Electron capture from He⁺ (n = 2) into Al¹²⁺ (n = 10)

An electron in ℝ³ has H = −½Δ − 13/r_A − 2/r_B in atomic units, with A and B fixed R apart. In ξ = (r_A+r_B)/R and η = (r_B−r_A)/R, the level 10mπ of AlHe¹⁴⁺ has axial angular momentum m = 1, no node in ξ and 8 nodes in η, and 11nπ has one more in η (the names are those of the united atom). How close do their energies E come for 23 ≤ R ≤ 35?

Bounds are rounded outwards (lower ones down, upper ones up). Percentages and the tables' bounds on the gap come from the printed numbers.

A's n = 10 parabolic state with n₁ = 0, n₂ = 8 has E ≈ −0.8450 − 2/R − 240/(13R²) − 168.6/R³, and B's n = 2 state with n₂ = 0 has E ≈ −1/2 − 13/R + 39/(2R³). To order 1/R these uncertified curves meet at 11/(69/200) = 31.9, and with all their terms at 29.4. Their combinations have 8 + 0 = 8 or 9 nodes in η.

With E = −2p²/R², 2r_Ar_B(H−E) is the sum of X = −∂(ξ²−1)∂ + 1/(ξ²−1) + p²(ξ²−1) − 15Rξ on ξ > 1 and Y = −∂(1−η²)∂ + 1/(1−η²) + p²(1−η²) − 11Rη on |η| < 1. Both levels use X's lowest eigenvalue α, with Y's ninth or tenth β. Those never coincide, so 10mπ and 11nπ can't cross. As α + β grows with p and vanishes at a level, the level is above a trial energy exactly when α + β > 0 there. On Laguerre and Legendre series, X and Y are diagonal plus a sum of squares. Dropping the squares beyond a cut gives exact floors under α and β, and zeroing the coefficients beyond it gives ceilings.
At R = 29.217 and p = 20.0867, 10mπ has α ≤ −380.481 and β ≤ 380.479, so α + β ≤ −0.002, and 11nπ has α ≥ −380.482 and β ≥ 380.484, so α + β ≥ 0.002. In Y, 403.5(1−η²) − 321.4η crests at η = −0.40 with the value 467.5, 87.0 above 10mπ's β ≈ 380.5, so the electron has to tunnel from B to A.

At 29.217, cuts at N Laguerre and L Legendre terms give:
N | L | 10mπ | 11nπ | apart by at least | time
2 | 21 | [−2.21, −0.94] | [−1.78, −0.83] | overlap | 20 ms
2 | 24 | [−1.19, −0.94] | [−1.06, −0.90] | overlap | 20 ms
3 | 27 | [−0.967, −0.945] | [−0.947, −0.939] | overlap | 20 ms
3 | 30 | [−0.9464, −0.9452] | [−0.9461, −0.9451] | overlap | 40 ms
4 | 33 | [−0.9453374, −0.9453274] | [−0.9453078, −0.9452979] | 0.0000196 | 40 ms
5 | 36 | [−0.9453287, −0.9453285] | [−0.9452992, −0.9452991] | 0.0000293 | 40 ms

From 23 to 35 the two trade places. The last column has each one's probability (uncertified) of being on B's side of the crest in Y's potential.
R | 10mπ | 11nπ | gap ≤ | on B
23 | [−1.067, −1.066] | [−0.993, −0.992] | 0.075 | >0.99, 0.01
29.21 | [−0.945425, −0.945424] | [−0.945346, −0.945345] | 8.0×10⁻⁵ | 0.96, 0.04
29.215 | [−0.945353, −0.945352] | [−0.945316, −0.945315] | 3.8×10⁻⁵ | 0.80, 0.20
29.217 | [−0.94532859, −0.94532858] | [−0.94529914, −0.94529913] | 2.95×10⁻⁵ | 0.52, 0.48
29.22 | [−0.945305, −0.945304] | [−0.945263, −0.945262] | 4.3×10⁻⁵ | 0.15, 0.85
29.225 | [−0.945276, −0.945275] | [−0.945190, −0.945189] | 8.7×10⁻⁵ | 0.03, 0.97
35 | [−0.923, −0.922] | [−0.872, −0.871] | 0.052 | <0.01, >0.99

A table says nothing between its rows, but the product RE falls as R grows, by the virial theorem. So on a stretch [x, y] the gap is at least (y × 11nπ's floor at y − x × 10mπ's ceiling at x)/y. For instance,
on [33.3, 35], (33.3×0.928 − 35×0.872)/35 ≥ 0.0109;
on [32.1, 33.3], (32.1×0.932 − 33.3×0.891)/33.3 ≥ 0.00741;
on [31.24, 32.1], (31.24×0.936 − 32.1×0.906)/32.1 ≥ 0.00492;
on [29.2171, 29.21743], (29.2171×0.9453275 − 29.21743×0.9452947)/29.21743 ≥ 2.21×10⁻⁵;
on [29.21676, 29.2171], (29.21676×0.9453311 − 29.2171×0.9452982)/29.2171 ≥ 2.18×10⁻⁵;
on [29.21641, 29.21676], (29.21641×0.945335 − 29.21676×0.9453015)/29.21676 ≥ 2.21×10⁻⁵;
on [24.4, 25.9], (24.4×1.033 − 25.9×0.966)/25.9 ≥ 0.00717;
on [23, 24.4], (23×1.066 − 24.4×0.979)/24.4 ≥ 0.0258.
58 stretches prove a gap of at least 2.00×10⁻⁵, 81 stretches (3.0 s) prove 2.70×10⁻⁵, and 144 stretches (6.5 s) prove 2.90×10⁻⁵. So the least gap is in [2.90×10⁻⁵, 2.95×10⁻⁵], which fixes it to 1.7%; its top end is 0.0059% of He⁺'s n = 2 binding energy.

The slopes of the two series differ by 11/R² − 36.9/R³ − 564/R⁴ = 0.0106 at R = 29.2. With that, Landau–Zener theory (no bound) gives even odds of capture in one passage at the radial speed π(2.95×10⁻⁵)²/(2 ln 2 × 0.0106) = 1.9×10⁻⁷.